Raising a lower bound with T1 and T2 operators, a few at a time: one N=N bond and one lone pair of diazirine with its N2–N3 bond stretched to 1.60 Å, with one electron removed

Diazirine (CH₂N₂, SMILES C1N=N1, with its heavy atoms numbered from the left), with its N2–N3 bond stretched from 1.22 to 1.60 Å. We keep 6 electrons in 5 atom-centred combinations of RHF/cc-pVDZ orbitals, and freeze the other 16. They are 1 = sp(N2→N3), 2 = sp(N3→N2), 3 = sp(N3), 4 = p(N2), 5 = p(N3).

Let a_p and b_p remove an up and a down electron from orbital p, and E_pq = a_p†a_q + b_p†b_q. Then H = Σ h_pq E_pq + ½ Σ (pq|rs) (E_pq E_rs − δ_qr E_ps) is defined by these rounded integrals, with h_pq = h_qp and (pq|rs) = (qp|rs) = (rs|pq). Any others are set to zero. That can drop small repulsion integrals, apart from their mean field, which we add to h. With that and the rounding, this H is only a model of the active space. Energies are in millihartree.
h11 = −2680, h22 = −3269, h33 = −3284, h44 = −2356, h55 = −2982, h12 = −298, h13 = −80, h23 = −234, h45 = −9
(11|11) = 817, (11|22) = 440, (11|33) = 320, (11|44) = 660, (11|55) = 357, (22|22) = 817, (22|33) = 657, (22|44) = 357, (22|55) = 660, (33|33) = 769, (33|44) = 277, (33|55) = 643, (44|44) = 683, (44|55) = 312, (55|55) = 683
(12|12) = 13, (13|13) = 5, (14|14) = 49, (15|15) = 2, (23|23) = 89, (24|24) = 2, (25|25) = 49, (35|35) = 106, (45|45) = 5
(11|12) = 3, (11|13) = −29, (11|23) = 51, (11|45) = −13, (22|12) = 3, (22|13) = 9, (22|23) = 63, (22|45) = −13, (33|12) = −16, (33|13) = 24, (33|23) = −18, (33|45) = −23, (44|12) = −6, (44|13) = −24, (44|23) = 35, (44|45) = −18, (55|12) = −6, (55|13) = 10, (55|23) = 21, (55|45) = −18
(12|23) = 11, (12|45) = 6, (13|23) = −9, (14|15) = 3, (14|25) = 10, (14|34) = −3, (14|35) = 8, (15|24) = 2, (15|35) = 2, (23|45) = 4, (24|25) = 3, (24|35) = 5, (25|35) = 30, (34|35) = −8

Here we take one electron away, and keep the same orbitals and geometry.

E₀ is the lowest energy of this finite-basis H for 5 electrons with total spin 1/2. ⟨H⟩ is linear in the moments γ_pq = ⟨E_pq⟩ and Γ(pq|rs) = ⟨E_pq E_rs⟩ − δ_qr γ_ps, the spin-free one- and two-electron reduced density matrices (RDMs). As H is real, we can take the state to be real, with γ_pq = γ_qp and Γ(pq|rs) = Γ(rs|pq) = Γ(qp|sr). Minimizing ⟨H⟩ over all values of the moments that meet a chosen set of necessary conditions is a semidefinite program, and gives a lower bound (the variational 2-RDM method, or bootstrap).

Our operators are the excitations E_pq, the triplet excitations M_pq = √6 b_p†a_q, the singlet pairs S_pq = b_q a_p + b_p a_q, the triplet pairs T_pq = √6 a_q a_p, the hole pairs S† and T†, and c_p = √2 a_p and c†. The square roots only clear fractions. Averaging a state over all directions of its spin leaves γ and Γ unchanged, so we always do so, for trial states too. Then γ and Γ determine the averages of our operators' products, through ⟨a_p†a_q⟩ = γ_pq/2, ⟨a_p†b_r†b_s a_q⟩ = [2Γ(pq|rs) + Γ(ps|rq)]/6 and ⟨a_p†a_r†a_s a_q⟩ = [Γ(pq|rs) − Γ(ps|rq)]/6, and the same with a and b exchanged.

The N-representability conditions that we impose are:
- Sum rules, two for the number of electrons and one for the total spin: Σ γ_pp = 5, Σ_r Γ(pq|rr) = 4γ_pq and Σ Γ(pq|qp) = −4.
- The square O†O has ⟨O†O⟩ ≥ 0 for every real combination O of the operators in a chosen basis, so that their moment matrix ⟨A†B⟩ is positive semidefinite. It has a block for each type of operator, and the constant 1 counts as type E. Complete blocks give the P (S, T), Q (S†, T†) and G (E, M) conditions.

For a cubic operator O, the three-body terms cancel in the anticommutator {O†, O} = O†O + OO†, which we take as its square. So ⟨{O†, O}⟩ ≥ 0 is one more condition on the same moments (Erdahl). Cubic operators in the basis get blocks of their own, with entries ⟨{A†, B}⟩. The blocks Ec and Ma hold the products E_pq c_r (spin 1/2) and M_pq a_r (spin 3/2), and if complete they give the T2 condition. Sc and Ta hold S_pq c_r (spin 1/2) and T_pq a_r (spin 3/2), and give T1. Not all are independent, as S_pq c_r + S_qr c_p + S_rp c_q = 0.

This H is small enough to diagonalize, so we do that first. To make a trial state, we take the main kets of the exact lowest state, and optimize and round their amplitudes. This trial state, which we don't normalize, gives an upper bound. In its kets, pq creates the singlet pair a_p†b_q† + a_q†b_p†, pp creates a_p†b_p†, and a lone p creates a_p†.
ψ = 100|11 33 5⟩ + 98|12 33 5⟩ + 97|12 33 4⟩ + 94|22 33 4⟩ + 54|11 33 4⟩ + 53|22 33 5⟩ − 16|13 22 5⟩ − 14|22 55 4⟩ − 13|12 55 4⟩ − 10|11 22 5⟩ + 9|11 23 5⟩ − 7|11 55 4⟩ + 6|14 33 2⟩ − 5|13 22 4⟩ − 4|11 22 4⟩ + 4|25 33 1⟩ − 4|33 44 5⟩ − 2|11 23 4⟩ − 2|11 35 2⟩ + 2|14 55 3⟩ + 2|35 44 2⟩ − |14 22 3⟩ + |24 55 3⟩ + |35 44 1⟩
Its energy is U ≈ −10850.337, and its correlation energy, counted from the determinant of its most occupied natural orbitals, is 74. The orbitals hold 1.02, 0.99, 1.96, 0.48 and 0.53 electrons, each rounded separately. By the gap we mean U minus the lower bound, and by a gain or loss a rise or fall of the lower bound. We also use E₀ to judge our progress and decide when to stop.

We start with every linear and quadratic operator in the basis. The bound is then −10864.29.

At each step we look for single operators or small groups that would rule out the current minimizer, and shortlist them, mainly by cheap estimates that use ψ. We try each candidate by solving again, and keep the one that raises the bound most per operator. Those that we show or work through are picked afterwards: the winner, and a sample that favours large gains and violations. Choices are made before rounding, and ties or very near ties are broken arbitrarily. Gains, losses and computed bounds follow from the rounded gaps, so a very small gain or loss shows as zero. Moments, matrix entries, weights and other diagnostics are each rounded from unrounded values, so they can disagree in the last digits, or show as zero when small. Numbers are computed in floating point unless they are called proved. Proved bounds are rounded outwards, and the windows between them come from the printed numbers, as do percentages. By the minimizer we mean the optimal moments, taken near their analytic centre if they aren't unique.

The dual solution is a certificate: it writes ⟨H⟩ as the bound plus nonnegative terms, such as weighted squares. A term's slack is its value in ψ, so the slacks add up to the gap and show where the bound, or ψ, falls short. In a tight certificate, an operator's square can therefore have a large weight only if the operator nearly annihilates ψ. A certificate's split into squares isn't unique, so squares that we quote in different places can come from different splits.

Step 1. The gap is 13.95. We try 26 candidates, and show 5.
Slack in each block or other part of the certificate, leaving out any that rounds to zero: E 5.7, M 3.1, S 1.8, S† 2.4, T 0.6, T† 0.4.
The off-diagonal moments that lower the minimizer's energy most, relative to ψ, are γ13 = −0.035 (−0.060 in ψ; coefficient −160 in ⟨H⟩, counting every term with this moment), Γ(25|52) = −0.30 (−0.24 in ψ; coefficient 49 in ⟨H⟩), Γ(23|23) = −0.072 (−0.039 in ψ; coefficient 89 in ⟨H⟩) and Γ(35|35) = −0.159 (−0.133 in ψ; coefficient 106 in ⟨H⟩).
Gains from some candidates: E34c2, E51c2 and E52c1 → 0.46; M13a4, M23a5 and M33a5 → 0.11; M31a2 and M31a3 → 0.26; S55c3 → 0.25; T12a3 → 0.41.
A larger group can help where its members can't. So when progress is slow, we may also add many of a block's operators at once, and repeatedly drop those that the certificate needs least. Of the groups along the way that are small enough for one step (never over 14) and keep over 15% of the gain that the pruning starts with, we take the one that gains most per operator. Blocks that are hardly violated or lack fewer than four operators are left out. A dash means that the operators added gain too little to be worth pruning, or that pruning left no such group. In block Ec the pruning starts from only 64 of the missing operators.
block | lowest eigenvalue if complete | missing operators | gain from all | group left by pruning | its gain | per operator
Ec | −0.10 | 125 | 10.63 | – | – | –
Ma | −0.074 | 50 | 5.87 | M11a2, M21a3, M22a3, M41a4, M41a5, M51a4, M51a5 | 2.12 | 0.30
Sc | −0.16 | 50 | 8.13 | S11c3, S13c2, S22c1, S23c1, S33c1, S33c2, S55c3 | 2.19 | 0.31
Ta | −0.037 | 10 | 2.39 | T12a3, T12a4, T12a5, T13a4, T13a5, T14a5, T23a4, T23a5, T24a5, T34a5 | 2.39 | 0.24
We keep T12a3, which takes three electrons from sp(N2→N3), sp(N3→N2) and sp(N3).

Step 2. The gap is 13.54. We try 28 candidates, and show 5.
Terms with most slack, taking at most one from each block: the square of E11 + 0.67 E44 + 0.35 E21 − 1.38 + … with weight 423 has 3.5; the square of M11 − 0.66 M12 − 0.46 M23 + 0.45 M22 + … with weight 18 has 1.6; the square of S33† + 0.27 S23† + 0.27 S13† + 0.25 S22† + … with weight 122 has 1.3.
Gains from some candidates: E34c2, E51c2 and E52c1 → 0.26; S15c3 and S25c3 → 0.11; S55c3 → 0.27; T13a5 and T23a4 → 0.13; T34a5 → 0.27.
We again add many operators at once and prune them. In block Ec the pruning starts from only 64 of the missing operators.
block | lowest eigenvalue if complete | missing operators | gain from all | group left by pruning | its gain | per operator
Ec | −0.092 | 125 | 10.22 | – | – | –
Ma | −0.075 | 50 | 5.46 | M11a2, M21a3, M22a3, M31a2, M31a3, M41a4, M41a5, M51a4, M51a5 | 2.48 | 0.28
Sc | −0.17 | 50 | 7.73 | S11c3, S13c2, S22c1, S33c2, S55c3 | 1.52 | 0.30
Ta | −0.033 | 9 | 1.98 | T12a4, T12a5, T13a4, T13a5, T14a5, T23a4, T23a5, T24a5, T34a5 | 1.98 | 0.22
We keep S11c3, S13c2, S22c1, S33c2 and S55c3.

Step 3. The gap is 12.02. We try 46 candidates, and show 7.
Gains from some candidates: M31a2 and M31a3 → 0.30; S12c3 → 0.19; S15c2 and S25c1 → 0.12; S44c2, S45c1 and S55c1 → 0.36; S44c3 → 0.12; T12a5, T13a5 and T23a4 → 0.17; T34a5 → 0.14.
We again add many operators at once and prune them. In block Ec the pruning starts from only 64 of the missing operators.
block | lowest eigenvalue if complete | missing operators | gain from all | group left by pruning | its gain | per operator
Ec | −0.068 | 125 | 8.73 | – | – | –
Ma | −0.076 | 50 | 4.42 | M11a2, M21a3, M22a3, M31a2, M31a3, M41a4, M41a5, M51a4, M51a5 | 1.68 | 0.19
Sc | −0.14 | 45 | 6.21 | S14c2, S15c2, S23c1, S24c1, S25c1, S33c1, S44c1, S44c2, S45c1, S45c2, S55c1, S55c2 | 3.06 | 0.26
Ta | −0.038 | 9 | 1.43 | T12a4, T12a5, T13a4, T13a5, T14a5, T23a4, T23a5, T24a5, T34a5 | 1.43 | 0.16
We keep S14c2, S15c2, S23c1, S24c1, S25c1, S33c1, S44c1, S44c2, S45c1, S45c2, S55c1 and S55c2.

Step 4. The gap is 8.96. We try 57 candidates, and show 4.
Slack by part: E 4.1, M 1.6, S 0.5, S† 1.1, T† 0.1, Sc 1.6.
Off the diagonal, the energy is lowered most by γ13 = −0.038 (−0.060 in ψ; coefficient −160 in ⟨H⟩), Γ(25|52) = −0.27 (−0.24 in ψ; coefficient 49 in ⟨H⟩), Γ(14|41) = −0.26 (−0.22 in ψ; coefficient 49 in ⟨H⟩) and γ23 = 0.093 (0.090 in ψ; coefficient −468 in ⟨H⟩).
Gains from some candidates: M31a2 and M31a3 → 0.50; S11c2 → 0.07; S23c4 and S34c1 → 0.22; T24a5 → 0.08.
We again add many operators at once and prune them. In block Ec the pruning starts from only 64 of the missing operators.
block | lowest eigenvalue if complete | missing operators | gain from all | group left by pruning | its gain | per operator
Ec | −0.045 | 125 | 5.78 | E11c1, E11c2, E21c2, E31c2, E32c1, E33c2, E42c4, E42c5, E45c1, E45c2, E51c5, E52c4, E52c5, E55c2 | 0.24 | 0.017
Ma | −0.053 | 50 | 2.67 | M31a2, M31a3 | 0.50 | 0.25
Sc | −0.072 | 33 | 3.15 | S11c2, S11c5, S13c5, S14c3, S22c3, S22c5, S23c4, S25c4, S33c4, S34c1, S35c1, S35c2, S35c4 | 2.36 | 0.18
Ta | −0.036 | 9 | 0.74 | T12a4, T12a5, T13a4, T13a5, T23a4, T23a5, T24a5 | 0.60 | 0.086
We keep M31a2 and M31a3.

If a square averages to −v at the minimizer, forcing it up to zero should raise the bound by about kv²/2, where k is its stiffness. A new operator often gains more than that, since it allows other squares too. One extra solve gives the stiffness of every square: 1/k = gᵀ(∇²Φ)⁻¹g, where g is the gradient of that average with respect to the independent moments, and Φ = −μ Σ log det is the interior-point solver's barrier, summed over the blocks and scalar inequalities, at the central path's point with μ = gap/200.

Step 5. The gap is 8.46. We try 69 candidates, and show 10.
Terms with most slack: the square of E11 + 0.69 E44 + 0.39 E21 − 1.34 + … with weight 409 has 3.0.
The minimizer has γ33 = 1.945 (1.965 in ψ). For A = M31a2, B = M31a3 and C = M11a3,
⟨{A†, A}⟩ = 3γ33 + Γ(11|22) − 2Γ(11|33) − Γ(12|21) − Γ(13|31) − 2Γ(22|33) − Γ(23|32) = 0.0398
⟨{A†, B}⟩ = Γ(11|23) − Γ(12|31) − 3Γ(23|33) = −0.0430, ⟨{B†, B}⟩ = 3γ33 − Γ(11|33) − 2Γ(13|31) − 3Γ(33|33) = 0.046
⟨{A†, C}⟩ = −3Γ(13|23) = −0.188, ⟨{B†, C}⟩ = 3γ13 − 3Γ(11|13) − 3Γ(13|33) = 0.071, ⟨{C†, C}⟩ = 3γ11 − 3Γ(11|11) − Γ(11|33) − 2Γ(13|31) = 1.80
So O = A + 0.7B + 0.1C has ⟨{O†, O}⟩ = −0.0075, against 0.011 in ψ.
Adding M11a3 would give the enlarged matrix the lowest eigenvalue −0.0056, whose eigenvector's square has stiffness 8500, which suggests a gain of 0.13. It gains 0.16.
Other candidates:
add | lowest eigenvector of the enlarged matrix | eigenvalue −v | eigenvector's square in ψ | k | kv²/2 | gain
M52a4 | 0.7 M31a2 + 0.7 M31a3 − 0.03 M52a4 | −0.0017 | 0.0058 | 27000 | 0.04 | 0.06
S14c3, S34c1, S34c2 | 0.6 S25c1 − 0.5 S15c2 − 0.3 S34c1 + 0.3 S34c2 + … | −0.033 | 0.019 | 530 | 0.29 | 0.33
S14c5, S34c5 | 0.6 S34c5 − 0.5 S55c3 − 0.3 S22c1 + 0.3 S55c1 + … | −0.028 | 0.021 | 530 | 0.21 | 0.32
S14c5, S34c5, S35c4 | 0.6 S34c5 − 0.5 S35c4 − 0.4 S55c3 − 0.3 S22c1 + … | −0.041 | 0.029 | 270 | 0.23 | 0.51
S14c5, S34c5, S35c4, S44c3 | 0.6 S35c4 − 0.6 S34c5 − 0.3 S44c3 + 0.2 S14c5 + … | −0.048 | 0.031 | 240 | 0.28 | 0.79
S15c4 | 0.5 S22c1 + 0.4 S55c3 + 0.4 S23c1 − 0.1 S15c4 + … | −0.0068 | 0.019 | 1800 | 0.04 | 0.10
S15c4, S34c5 | 0.6 S34c5 − 0.5 S55c3 + 0.3 S45c1 − 0.3 S22c1 + … | −0.025 | 0.018 | 660 | 0.21 | 0.32
S24c3 | 0.6 S25c1 − 0.5 S15c2 − 0.5 S14c2 + 0.05 S24c3 + … | −0.0019 | 0.016 | 6500 | 0.01 | 0.04
T12a4, T12a5, T13a4, T13a5 | 0.8 T12a4 − 0.5 T12a5 + 0.3 T13a4 − 0.2 T13a5 | −0.021 | 0.0091 | 720 | 0.16 | 0.08
We keep S14c5, S34c5, S35c4 and S44c3. The new certificate has S14c5 in the square of S35c4 + 0.78 S22c1 − 0.35 S34c5 + 0.21 S14c5 + …, with weight 20.

Step 6. The gap is 7.67. We try 69 candidates, and show 8.
The minimizer has γ33 = 1.950 (1.965 in ψ) and Γ(12|31) = −0.136 (−0.151 in ψ; coefficient 0 in ⟨H⟩). For A = M31a2, B = M31a3 and C = M11a3,
⟨{A†, A}⟩ = 3γ33 + Γ(11|22) − 2Γ(11|33) − Γ(12|21) − Γ(13|31) − 2Γ(22|33) − Γ(23|32) = 0.033
⟨{A†, B}⟩ = Γ(11|23) − Γ(12|31) − 3Γ(23|33) = −0.0360, ⟨{B†, B}⟩ = 3γ33 − Γ(11|33) − 2Γ(13|31) − 3Γ(33|33) = 0.039
⟨{A†, C}⟩ = −3Γ(13|23) = −0.191, ⟨{B†, C}⟩ = 3γ13 − 3Γ(11|13) − 3Γ(13|33) = 0.072, ⟨{C†, C}⟩ = 3γ11 − 3Γ(11|11) − Γ(11|33) − 2Γ(13|31) = 1.79
So O = A + 0.7B + 0.1C has ⟨{O†, O}⟩ = −0.0085, against 0.011 in ψ.
Adding M11a3 would give eigenvalue −0.0061 and stiffness 7500, so we expect 0.14. It gains 0.19.
Other candidates:
add | eigenvector | −v | in ψ | k | kv²/2 | gain
M12a3 | 0.8 M31a2 + 0.6 M31a3 + 0.07 M12a3 | −0.0051 | 0.0038 | 9900 | 0.13 | 0.17
M53a4 | 0.7 M31a2 + 0.7 M31a3 − 0.024 M53a4 | −0.00087 | 0.0048 | 34000 | 0.01 | 0.03
S11c2 | 0.5 S11c2 + 0.4 S45c2 − 0.4 S55c1 + 0.3 S44c2 + … | −0.014 | 0.010 | 610 | 0.06 | 0.13
S15c3, S25c3 | 0.8 S25c3 − 0.5 S15c3 + 0.3 S14c2 − 0.2 S24c1 + … | −0.019 | 0.023 | 860 | 0.16 | 0.25
S23c4, S25c3, S35c1 | 0.6 S25c3 + 0.4 S23c4 + 0.4 S35c1 + 0.4 S14c2 + … | −0.022 | 0.015 | 2100 | 0.51 | 0.62
S25c4 | 0.5 S13c2 − 0.4 S23c1 − 0.4 S25c4 + 0.3 S14c5 + … | −0.0093 | 0.013 | 1800 | 0.08 | 0.17
T12a4 | T12a4 | −0.0076 | 0.0029 | 1200 | 0.03 | 0.05
We keep S23c4, S25c3 and S35c1.

Step 7. The gap is 7.05. We try 51 candidates, and show 9.
The minimizer has γ33 = 1.950 (1.965 in ψ) and Γ(12|31) = −0.133 (−0.151 in ψ; coefficient 0 in ⟨H⟩). For A = M31a2, B = M31a3 and C = M12a3,
⟨{A†, A}⟩ = 3γ33 + Γ(11|22) − 2Γ(11|33) − Γ(12|21) − Γ(13|31) − 2Γ(22|33) − Γ(23|32) = 0.032
⟨{A†, B}⟩ = Γ(11|23) − Γ(12|31) − 3Γ(23|33) = −0.0375, ⟨{B†, B}⟩ = 3γ33 − Γ(11|33) − 2Γ(13|31) − 3Γ(33|33) = 0.044
⟨{A†, C}⟩ = 3Γ(13|13) = −0.115, ⟨{B†, C}⟩ = −3Γ(12|13) = 0.019, ⟨{C†, C}⟩ = 3γ11 − 2Γ(11|22) − 2Γ(11|33) − Γ(12|21) − Γ(13|31) + Γ(22|33) − Γ(23|32) = 1.09
So O = A + 0.7B + 0.1C has ⟨{O†, O}⟩ = −0.0084, against 0.0066 in ψ.
Adding M12a3 would give eigenvalue −0.0056 and stiffness 10000, so we expect 0.16. It gains 0.21.
Other candidates:
add | eigenvector | −v | in ψ | k | kv²/2 | gain
M11a3 | 0.8 M31a2 + 0.5 M31a3 + 0.06 M11a3 | −0.0060 | 0.0045 | 8200 | 0.15 | 0.21
M52a4 | 0.8 M31a2 + 0.6 M31a3 − 0.02 M52a4 | −0.00069 | 0.0051 | 40000 | 0.01 | 0.02
S11c2 | 0.5 S11c2 + 0.5 S45c2 − 0.4 S55c1 − 0.3 S22c1 + … | −0.011 | 0.010 | 660 | 0.04 | 0.07
S11c4, S11c5, S14c3 | 0.6 S25c1 − 0.4 S25c3 − 0.3 S24c1 + 0.3 S14c3 + … | −0.025 | 0.010 | 880 | 0.28 | 0.35
S24c5 | 0.5 S45c2 + 0.4 S13c2 − 0.4 S23c1 + 0.3 S24c5 + … | −0.0089 | 0.0071 | 2500 | 0.10 | 0.15
S34c2 | 0.6 S25c3 + 0.5 S14c2 + 0.4 S34c2 − 0.4 S24c1 + … | −0.0037 | 0.0087 | 2900 | 0.02 | 0.04
T12a4 | T12a4 | −0.0059 | 0.0029 | 1200 | 0.02 | 0.03
T34a5 | 0.9 T12a3 + 0.4 T34a5 | −0.0047 | 0.0040 | 1500 | 0.02 | 0.01
We keep M12a3, which takes two electrons from sp(N3→N2) and sp(N3) and puts one into sp(N2→N3). The new certificate has M12a3 in the square of M31a2 + 0.78 M31a3 + 0.07 M12a3, with weight 32.

Step 8. The gap is 6.84. We try 69 candidates, and show 11.
The minimizer has γ33 = 1.952 (1.965 in ψ) and Γ(23|33) = 0.097 (0.092 in ψ; coefficient −36 in ⟨H⟩). For A = M31a2, B = M31a3, C = M12a3 and D = M51a4,
⟨{A†, A}⟩ = 3γ33 + Γ(11|22) − 2Γ(11|33) − Γ(12|21) − Γ(13|31) − 2Γ(22|33) − Γ(23|32) = 0.03394
⟨{A†, B}⟩ = Γ(11|23) − Γ(12|31) − 3Γ(23|33) = −0.03437, ⟨{B†, B}⟩ = 3γ33 − Γ(11|33) − 2Γ(13|31) − 3Γ(33|33) = 0.0413
⟨{A†, C}⟩ = 3Γ(13|13) = −0.0991, ⟨{B†, C}⟩ = −3Γ(12|13) = 0.0284, ⟨{C†, C}⟩ = 3γ11 − 2Γ(11|22) − 2Γ(11|33) − Γ(12|21) − Γ(13|31) + Γ(22|33) − Γ(23|32) = 1.09
⟨{A†, D}⟩ = −Γ(23|54) − 2Γ(24|53) = 0.035, ⟨{B†, D}⟩ = −Γ(33|45) − 2Γ(34|53) = 0.001, ⟨{C†, D}⟩ = 0, ⟨{D†, D}⟩ = 3γ55 + Γ(11|44) − 2Γ(11|55) − Γ(14|41) − Γ(15|51) − 2Γ(44|55) − Γ(45|54) = 1.16
So O = A + 0.8B + 0.07C − 0.03D has ⟨{O†, O}⟩ = −0.0011, against 0.0056 in ψ.
Adding M51a4 would give eigenvalue −0.00070 and stiffness 44000, so we expect 0.01. It gains 0.03.
Other candidates:
add | eigenvector | −v | in ψ | k | kv²/2 | gain
M21a2, M22a3, M32a3 | 0.6 M31a2 − 0.5 M32a3 + 0.5 M21a2 − 0.3 M22a3 + … | −0.013 | 0.0087 | 2100 | 0.18 | 0.22
M52a4 | 0.8 M31a2 + 0.6 M31a3 + 0.06 M12a3 − 0.02 M52a4 | −0.00069 | 0.0035 | 49000 | 0.01 | 0.03
S11c2 | 0.5 S11c2 + 0.4 S45c2 − 0.4 S22c1 − 0.3 S55c1 + … | −0.012 | 0.0095 | 660 | 0.05 | 0.06
S11c2, S22c3, S25c4 | 0.6 S11c2 + 0.4 S45c2 − 0.3 S55c1 + 0.3 S44c2 + … | −0.020 | 0.0082 | 560 | 0.11 | 0.32
S11c4, S11c5, S14c3 | 0.6 S25c1 − 0.4 S25c3 − 0.3 S24c1 + 0.3 S14c3 + … | −0.023 | 0.010 | 890 | 0.24 | 0.30
S11c5 | 0.5 S25c1 − 0.4 S25c3 − 0.4 S15c2 − 0.07 S11c5 + … | −0.0026 | 0.011 | 2900 | 0.01 | 0.04
S11c5, S14c3 | 0.6 S25c1 − 0.5 S15c2 + 0.4 S14c3 − 0.3 S25c3 + … | −0.011 | 0.013 | 1000 | 0.06 | 0.10
S24c5 | 0.5 S45c2 + 0.4 S13c2 − 0.3 S23c1 + 0.3 S24c5 + … | −0.010 | 0.0073 | 2600 | 0.13 | 0.17
S25c4 | 0.4 S13c2 − 0.4 S25c4 − 0.3 S23c1 + 0.3 S45c2 + … | −0.013 | 0.011 | 1300 | 0.11 | 0.17
T34a5 | 0.9 T12a3 + 0.4 T34a5 | −0.0045 | 0.0044 | 1300 | 0.01 | 0.01
We keep S24c5, which takes three electrons from sp(N3→N2), p(N2) and p(N3).

Step 9. The gap is 6.67. We try 64 candidates, and show 5.
Slack by part: E 3.3, M 0.7, S 0.2, S† 0.5, Ma 0.2, Sc 1.8.
Off the diagonal, the energy is lowered most by γ23 = 0.095 (0.090 in ψ; coefficient −468 in ⟨H⟩), γ13 = −0.046 (−0.060 in ψ; coefficient −160 in ⟨H⟩), Γ(25|53) = −0.063 (−0.044 in ψ; coefficient 60 in ⟨H⟩) and Γ(14|41) = −0.242 (−0.220 in ψ; coefficient 49 in ⟨H⟩).
Gains from some candidates: M11a2, M11a3 and M21a3 → 0.38; S11c2 → 0.09; S11c4 and S11c5 → 0.25; S11c4, S11c5 and S14c3 → 0.33; S34c1 → 0.01.
We again add many operators at once and prune them. In block Ec the pruning starts from only 64 of the missing operators.
block | lowest eigenvalue if complete | missing operators | gain from all | group left by pruning | its gain | per operator
Ec | −0.026 | 125 | 3.53 | – | – | –
Ma | −0.027 | 47 | 1.23 | M11a2, M21a3, M22a3, M32a3 | 0.41 | 0.10
Sc | −0.038 | 25 | 1.20 | S11c4, S11c5, S13c5, S14c3 | 0.54 | 0.14
Ta | −0.015 | 9 | 0.23 | – | – | –
We keep S11c4, S11c5, S13c5 and S14c3.

Step 10. The gap is 6.13. We try 52 candidates, and show 6.
Gains from some candidates: M21a3 → 0.02; S11c2 → 0.04; S11c2 and S22c3 → 0.13; S35c2 → 0.04; T14a5 → 0.00; T24a5 → 0.00.
We again add many operators at once and prune them. In block Ec the pruning starts from only 64 of the missing operators.
block | lowest eigenvalue if complete | missing operators | gain from all | group left by pruning | its gain | per operator
Ec | −0.018 | 125 | 2.99 | – | – | –
Ma | −0.019 | 47 | 0.94 | M11a3, M21a3, M22a3, M32a3, M34a5 | 0.34 | 0.068
Sc | −0.017 | 21 | 0.66 | S11c2, S22c3, S22c5, S33c4, S34c1, S35c2 | 0.48 | 0.080
Ta | −0.0077 | 9 | 0.09 | – | – | –
We keep S11c2, S22c3, S22c5, S33c4, S34c1 and S35c2.

In tables, O combines the new operators, and perhaps some already in the basis, so that its square has a negative average at the minimizer.

Step 11, showing only what we keep:
step | gap | add | O | ⟨{O†, O}⟩ | in ψ | gain
11 | 5.65 | M11a3, M21a3 | M31a3 + 0.9 M31a2 + 0.2 M11a3 + 0.2 M21a3 | −0.0077 | 0.0083 | 0.18

At steps 5 and 11 we also tried adding many operators at once and pruning them, but got no better small group. With 41 operators added, the bound is −10855.81 and the gap is 5.47. We stop here, after trying two more steps and undoing them, because they gain little per operator. The first one's best candidate, M34a5, would gain only 0.05. Adding many operators at once and pruning them gives no better small group.

To judge what completing one block would gain, we can add up kv²/2 over the negative eigenvectors that it would have at the last minimizer:
block | lowest eigenvalue | Σ kv²/2 | gain
Ec | −0.019 | 1.7 | 2.37
Ma | −0.014 | 0.40 | 0.56
Sc | −0.0057 | 0.07 | 0.19
Ta | −0.0038 | 0.01 | 0.03
Completing every cubic block would leave a gap of 3.04.

To see which of the first 10 choices still matter, we take each out of the final basis in turn:
operators | gain when added | loss if removed now
T12a3 | 0.41 | 0.00
S11c3, S13c2, S22c1, S33c2, S55c3 | 1.52 | 3.00
S14c2, S15c2, S23c1, S24c1, S25c1, S33c1, S44c1, S44c2, S45c1, S45c2, S55c1, S55c2 | 3.06 | 4.89
M31a2, M31a3 | 0.50 | 0.56
S14c5, S34c5, S35c4, S44c3 | 0.79 | 0.71
S23c4, S25c3, S35c1 | 0.62 | 0.72
M12a3 | 0.21 | 0.01
S24c5 | 0.17 | 0.24
S11c4, S11c5, S13c5, S14c3 | 0.54 | 0.58
S11c2, S22c3, S22c5, S33c4, S34c1, S35c2 | 0.48 | 0.46

The sum-of-squares certificate for the conditions that we chose, rounded to rational numbers and verified in exact arithmetic, proves E₀ ≥ −10855.81. These are some of its main squares:
weight | operator | slack
353 | E11 + 0.73 E44 − 0.41 E12 − 1.24 + … | 2.7
24 | S35c4 − 0.65 S45c2 − 0.55 S44c2 + 0.52 S55c1 + … | 0.3
23 | S13c2 − 0.83 S23c1 + 0.41 S33c1 − 0.3 S33c2 + … | 0.3
15 | S35c1 − 0.86 S24c1 + 0.83 S14c2 + 0.53 S14c3 + … | 0.3
13 | S25c1 + 0.77 S13c5 − 0.65 S23c4 − 0.64 S15c2 + … | 0.3
12 | S11c2 − 0.67 S34c5 + 0.37 S23c1 + 0.23 S22c3 + … | 0.1
To see why S14c2 and S24c1 go together, note that (S14c2)†|12 33 5⟩ = (S24c1)†|12 33 5⟩ and (S14c2)†|25 33 1⟩ = −(S24c1)†|12 33 5⟩. In ψ, |12 33 5⟩ and |25 33 1⟩ have amplitudes 98 and 4, so they cancel in the adjoint of S14c2 − 0.96 S24c1. Its square averages to 0.013 in ψ, against 0.54 for S14c2 alone.
Note that S25c1|12 33 5⟩ = S15c2|12 33 5⟩ and S25c1|25 33 1⟩ = −2 S15c2|12 33 5⟩. In ψ, |12 33 5⟩ and |25 33 1⟩ have amplitudes 98 and 4, so they cancel in S25c1 − 0.92 S15c2. Its square averages to 0.045 in ψ, against 0.56 for S25c1 alone.
Note that S23c1|12 33 4⟩ = −0.5 S22c3|22 33 4⟩. These kets have amplitudes 97 and 94 in ψ, so they cancel in S23c1 + 0.52 S22c3. Its square averages to 0.081 in ψ, against 0.61 for S23c1 alone.

With the trial state, we have proved −10855.81 ≤ E₀ ≤ −10850.33, a window of 5.48, or 7.4% of ψ's correlation energy. Our earlier diagonalization gave E₀ ≈ −10850.66, so the lower bound is off by 5.15 and the upper by 0.33.